Exactly solvable pieces for the spin-1/2 Heisenberg model on the stacked Union Jack lattice, J = (1, 1, 1, 1)

Spins 1/2 sit on the infinite stacked Union Jack lattice (identical layers directly above each other). Its 3D cell has two sites (A, B), and A(1,0,0) is A shifted by (1,0,0) cells. Each cell's eight bonds form four symmetry classes:
class 1, J₁ = 1: A–A(1,0,0), A–A(0,1,0) (in a layer, making sheets)
class 2, J₂ = 1: A–B, A–B(1,0,0), A–B(0,−1,0), A–B(1,−1,0) (in a layer, making sheets)
class 3, J₃ = 1: A–A(0,0,1) (between layers, making chains)
class 4, J₄ = 1: B–B(0,0,1) (between layers, making chains)
H = Σ J Sᵢ·Sⱼ counts each bond once, with ħ = 1. Bound the ground-state energy per site, e.

Decimal bounds are rounded outwards (lower ones down, upper ones up). Gaps and percentages come from the printed numbers.

Let cₖ be the mean of ⟨S·S⟩ over class k. The classes have 1, 2, 1/2 and 1/2 bonds per site, so e = c₁ + 2c₂ + (1/2)c₃ + (1/2)c₄. An operator inequality on a small piece, averaged over its symmetry copies, constrains c₁, c₂, c₃ and c₄ in any state. Minimizing e under such constraints gives a lower bound. A piece's sites are numbered as listed, and a sum of spins shares its letter with its quantum number.

Single bonds allow −3/4 ≤ c₁, c₂, c₃, c₄ ≤ 1/4, so e ≥ −3, with the optimum c = (−3/4, −3/4, −3/4, −3/4).

Stars.
(a) On the six-arm star {B, A, A(−1,0,0), A(0,1,0), B(0,0,1), B(0,0,−1), A(−1,1,0)}, K = S₂+…+S₇ and T = S₁+K give S₁·K = (1/2)T(T+1) − (1/2)K(K+1) − 3/8, with minimum −2 at (K, T) = (3, 5/2) (next −3/2 at (2, 3/2), then −1 at (1, 1/2)). Its bonds 1–2, 1–3, 1–4, 1–7 (class 2) and 1–5, 1–6 (class 4) give 4c₂ + 2c₄ ≥ −2, which the last optimum's −9/2 violates.
(b) On the ten-arm star {A, B, A(1,0,0), A(−1,0,0), A(0,1,0), A(0,−1,0), A(0,0,1), A(0,0,−1), B(1,0,0), B(0,−1,0), B(1,−1,0)}, K = S₂+…+S₁₁ and T = S₁+K give S₁·K = (1/2)T(T+1) − (1/2)K(K+1) − 3/8, with minimum −3 at (K, T) = (5, 9/2) (next −5/2 at (4, 7/2), then −2 at (3, 5/2)). Its bonds 1–3, 1–4, 1–5, 1–6 (class 1), 1–2, 1–9, 1–10, 1–11 (class 2) and 1–7, 1–8 (class 3) give 4c₁ + 4c₂ + 2c₃ ≥ −3, which the last optimum's −15/2 violates.
By (a) and (b), e = (1/4)(4c₂ + 2c₄) + (1/4)(4c₁ + 4c₂ + 2c₃) ≥ −1/2 − 3/4 = −5/4, now at c = (−3/8, −1/4, −1/4, −1/2).

Simplices gain nothing, as c = (−1/4, −1/4, −1/2, −1/2) has the same energy and satisfies the earlier ones and the one inequality kept for these pieces: c₁ + 2c₂ ≥ −3/4, from equal weights on the triangle {A, B, A(0,1,0)}.

Complete multipartite pieces gain nothing, as c = (−1/4, −1/4, −1/2, −1/2) still satisfies all 6 inequalities kept for these pieces, which aren't listed here.

Pieces with weighted inner bonds.
(c) On the 5-site piece {A, A(0,0,1), A(0,0,−1), B, A(−1,0,0)}, K = S₄+S₅, L = S₂+S₃+K and T = S₁+L give 2S₁·L + S₄·S₅ = T(T+1) − L(L+1) + (1/2)K(K+1) − 3/2, with minimum −11/4 at (K, L, T) = (0, 1, 1/2) and (1, 2, 3/2) (next −7/4 at (1, 1, 1/2)). Its bonds 1–5 (class 1), 1–4, 4–5 (class 2) and 1–2, 1–3 (class 3), counted with their weights, give 2c₁ + 3c₂ + 4c₃ ≥ −11/4, which the last optimum's −13/4 violates.
(d) On the 7-site piece {B, B(0,0,1), B(0,0,−1), A, A(0,1,0), A(−1,0,0), A(−1,1,0)}, K = S₄+S₅, L = S₆+S₇, M = S₂+S₃+K+L and T = S₁+M give 2S₁·M + S₆·S₇ + S₄·S₅ = T(T+1) − M(M+1) + (1/2)L(L+1) + (1/2)K(K+1) − 9/4, with minimum −7/2 at (K, L, M, T) = (0, 0, 1, 1/2), (0, 1, 2, 3/2) and (1, 1, 3, 5/2) (next −5/2 at (0, 1, 1, 1/2) and (1, 1, 2, 3/2)), up to swapping like groups of sites. Its bonds 4–5, 6–7 (class 1), 1–4, 1–5, 1–6, 1–7 (class 2) and 1–2, 1–3 (class 4), counted with their weights, give 2c₁ + 8c₂ + 4c₄ ≥ −7/2, which the last optimum's −9/2 violates.
(e) On the 7-site piece {B, B(0,0,1), B(0,0,−1), A, A(−1,1,0), A(−1,0,0), A(0,1,0)}, K = S₄+S₅, L = S₆+S₇, M = K+L, N = S₂+S₃+M and T = S₁+N give 2S₁·N + K·L = T(T+1) − N(N+1) + (1/2)M(M+1) − (1/2)L(L+1) − (1/2)K(K+1) − 3/4, with minimum −4 at (K, L, M, N, T) = (1, 1, 0, 1, 1/2) and (1, 1, 1, 2, 3/2) (next −3). Its bonds 4–6, 4–7, 5–6, 5–7 (class 1), 1–4, 1–5, 1–6, 1–7 (class 2) and 1–2, 1–3 (class 4), counted with their weights, give 4c₁ + 8c₂ + 4c₄ ≥ −4, which the last optimum's −5 violates.
(f) On the four-triangle windmill {A, B, A(−1,0,0), A(1,0,0), B(1,−1,0), A(0,1,0), B(1,0,0), A(0,−1,0), B(0,−1,0)}, K = S₂+S₃, L = S₄+S₅, M = S₆+S₇, N = S₈+S₉, P = K+L+M+N and T = S₁+P give 2S₁·P + S₈·S₉ + S₆·S₇ + S₄·S₅ + S₂·S₃ = T(T+1) − P(P+1) + (1/2)N(N+1) + (1/2)M(M+1) + (1/2)L(L+1) + (1/2)K(K+1) − 15/4, with minimum −4 at (K, L, M, N, P, T) = (0, 0, 0, 1, 1, 1/2), (0, 0, 1, 1, 2, 3/2), (0, 1, 1, 1, 3, 5/2) and (1, 1, 1, 1, 4, 7/2) (next −3), up to swapping like groups of sites. Its four class-1 and eight class-2 bonds, counted with their weights, give 8c₁ + 12c₂ ≥ −4, which the last optimum's −5 violates.
By (c), (d), (e) and (f), e = (1/8)(2c₁ + 3c₂ + 4c₃) + (1/12)(2c₁ + 8c₂ + 4c₄) + (1/24)(4c₁ + 8c₂ + 4c₄) + (5/96)(8c₁ + 12c₂) ≥ −11/32 − 7/24 − 1/6 − 5/24 = −97/96, now at c = (−1/4, −1/6, −7/16, −5/12).

Trial states give upper bounds.
Put B down and A up, reversing with each step along the third axis. Then 0 of 2, 4 of 4, 1 of 1 and 1 of 1 bonds are antiparallel, so c = (1/4, −1/4, −1/4, −1/4) and e ≤ −1/2 = −0.5.
On each antiparallel bond, with i up and j down, now apply exp(−2iθ SˣᵢSʸⱼ), and write s = sin θ, u = cos θ. These gates commute, and a partner of spin S shortens a site's mean spin by u^(2S). Summing 2S over a site's partners gives m = 6. With g = uᵐ⁻¹, a gated bond's ⟨S·S⟩ is multiplied by gᵢgⱼ + s(gᵢ + gⱼ), and any other's by u^(2S) for each partner that its ends don't share:
  c₁ = (1/4)u⁸
  c₂ = −(1/4)u¹⁰ − (1/2)su⁵
  c₃ = −(1/4)u¹⁰ − (1/2)su⁵
  c₄ = −(1/4)u¹⁰ − (1/2)su⁵
At s = 0.22, c ≈ (0.20500, −0.29225, −0.29225, −0.29225) and e ≤ −0.6717.
Or isolate the square {A, B(0,0,1), B, A(0,0,1)}, repeated by (1,0,0), (0,1,1) and (0,1,−1). Rotation-averaged ground states make all other bonds vanish. On {A, B(0,0,1), B, A(0,0,1)}, K = S₁+S₂, L = S₃+S₄ and T = K+L give K·L = (1/2)T(T+1) − (1/2)L(L+1) − (1/2)K(K+1), with minimum −2 at (K, L, T) = (1, 1, 0). So e ≤ (−2)/4 = −1/2 = −0.5.

Each row keeps the pieces above it, except in the last column. Gaps run from the exact fractions above to the −0.6717 of the gated state, relative to its magnitude.
pieces added | inequalities kept for these pieces (the strongest for each left side) | e ≥ | gap | e ≥ from these and single bonds
single bonds | 8 | −3.0000 | 347% | −3.0000
stars | 26 | −1.2500 | 86% | −1.2500
simplices | 1 | −1.2500 | 86% | −1.5000
complete multipartite pieces | 6 | −1.2500 | 86% | −1.5000
pieces with weighted inner bonds | 50 | −1.0105 | 50% | −1.0105
The last column also rests on:
  2c₂ + c₃ + c₄ ≥ −2, from equal weights on the square {A, B(0,0,1), B, A(0,0,1)} (opposite corners first)
  4c₁ + 4c₂ ≥ −2, from equal weights on the square pyramid {B, A, A(−1,1,0), A(−1,0,0), A(0,1,0)}
  for simplices, e = (1/2)c₃ + (1/2)c₄ + (c₁ + 2c₂) ≥ −3/8 − 3/8 − 3/4 = −3/2
  for complete multipartite pieces, e = (1/2)(2c₂ + c₃ + c₄) + (1/4)(4c₁ + 4c₂) ≥ −1 − 1/2 = −3/2
Of the inequalities kept in all rows together, 74 aren't printed above, as no bound in the table needs them.

So −1.0105 ≤ e ≤ −0.6717. The gated state leaves slack 1.1143 in (c), 0.4030 in (d), 1.3130 in (e) and 2.1330 in (f). Multiplied by 1/8, 1/12, 1/24 and 5/96, that is 41%, 10%, 16% and 33% of the gap of 0.3388. With e ≤ −0.6717, single bonds and the lettered inequalities force c₂ ≥ −0.500; −0.748 ≤ c₃ ≤ 0.240.

Varying J₂ alone also uses:
  2c₄ ≥ −1, from equal weights on the two-arm star {B, B(0,0,1), B(0,0,−1)}
  4c₂ + 2c₃ ≥ −2, from equal weights on the six-arm star {A, B, A(0,0,1), A(0,0,−1), B(1,0,0), B(0,−1,0), B(1,−1,0)}
  4c₁ + 2c₃ ≥ −2, from equal weights on the six-arm star {A, A(1,0,0), A(−1,0,0), A(0,1,0), A(0,−1,0), A(0,0,1), A(0,0,−1)}
  2c₁ + 8c₂ ≥ −5/2, from weights 2 (1–2, 1–3, 1–4, 1–5) and 1 (2–3, 4–5) on the bow tie {B, A, A(0,1,0), A(−1,0,0), A(−1,1,0)}
The bound is then a broken line:
J₂ | optimal c | e ≥
0 to 5/8 | (−4/15, −7/60, −7/15, −1/2) | −3/4 − (7/30)J₂
5/8 to 7/8 | (−9/32, −7/48, −7/16, −41/96) | −137/192 − (7/24)J₂
7/8 to 17/16 | (−1/4, −1/6, −7/16, −5/12) | −65/96 − (1/3)J₂
17/16 to 25/16 | (−5/64, −9/32, −7/16, −35/128) | −111/256 − (9/16)J₂
25/16 to 2 | (−1/20, −3/10, −2/5, −1/4) | −3/8 − (3/5)J₂